Temple and Schur bounds for Fe₄ as a square with coupled diagonals

All 4 sites are Fe³⁺ (s = 5/2). H = Σ J Sᵢ·Sⱼ over 6 bonds (model values, cm⁻¹):
J = 40 on 2–3
J = 30 on 1–2, 1–4, 3–4
J = 20 on 2–4
J = 18 on 1–3
Bound E(S), the lowest energy of total spin S, and find the ground state's spin.

Bounds are rounded outwards (lower ones down, upper ones up), and the squared elements w and the terms of Schur's sum are rounded up. Errors and differences come from the printed numbers.

With S(…) summing spins, H is H₀ = 18 S₁·S₃ + 20 S₂·S₄ + 30 S(1,3)·S(2,4) plus V = 10 S₂·S₃. If S(1,3) and S(2,4) have spins a and b, H₀ has Kambe's levels ε = −6 a(a+1) − 5 b(b+1) + 15 S(S+1) − 332.5. Also 10 S₂·S₃ ≥ −10×(5/2)×(5/2 + 1) = −87.5.

By Weyl, a sector's nth level is at least its nth ε − 87.5; ρ is this bound for n = 2. Its first Kambe state has ⟨H⟩ = η ≥ E, where each bond of V adds J × projection factors × the dot product of the groups it joins. V's squared elements w to other states follow from 6j symbols, and only nonzero ones are listed. Temple gives E ≥ η − Σw/(ρ − η) if η < ρ. The Schur complement gives E ≥ L if L < ρ and Σ w/(ε − 87.5 − L) ≤ η − L.

S = 0, 6 multiplets: (a, b) = (5, 5) at ε = −662.5, (4, 4) at −552.5, (3, 3) at −464.5, (2, 2) at −398.5, …
  η = −662.5 + 10×(1/2)×(1/2)×(−30) = −737.5, and ρ = −640.
  To (4, 4) at −552.5: w = 10²×275/144 < 191
  Temple: E ≥ −737.5 − 191/97.5 ≥ −739.46.
  Schur: L = −739.43 works, as 191/99.43 ≤ 1.921 ≤ 1.93.

S = 1, 15 multiplets: (a, b) = (5, 5) at ε = −632.5, (5, 4) at −582.5, (4, 5) at −572.5, (4, 4) at −522.5, …
  η = −632.5 + 10×(1/2)×(1/2)×(−29) = −705, and ρ = −670.
  To (5, 4) at −582.5: w = 10²×3/8 = 37.5
  To (4, 5) at −572.5: w = 10²×3/8 = 37.5
  To (4, 4) at −522.5: w = 10²×11/6 < 183.4
  Temple: E ≥ −705 − 258.4/35 ≥ −712.39.
  Schur: L = −708.61 works, as 37.5/38.61 + 37.5/48.61 + 183.4/98.61 ≤ 0.972 + 0.772 + 1.86 = 3.604 ≤ 3.61.

Diagonalization certifies −738.92740 ≤ E(0) ≤ −738.92739. Errors from that upper end, relative to η − E ≈ −737.5 + 738.92739 = 1.42739, with Schur and Ritz keeping the lowest Kambe states exactly:
  Weyl: ≥ −750 (776%)
  Temple: ≥ −739.46 (37%)
  1 state: ≥ −739.43 (35%), ≤ −737.5 (100%)
  2 states: ≥ −738.9355 (0.57%), ≤ −738.900 (1.9%)
  3 states: ≥ −738.92752 (<0.01%), ≤ −738.92698 (0.029%)
Second-order perturbation theory, −737.5 − 191/110 ≈ −739.24, is too low by 22% of η − E.

For other spins Weyl gives E(2) ≥ −660 from (5, 5), E(3) ≥ −570 from (5, 5), E(4) ≥ −450 from (5, 5), and no less for the rest. So S = 0 is lowest, by between −708.61 + 738.92739 = 30.31739 and −705 + 738.9274 = 33.9274 cm⁻¹.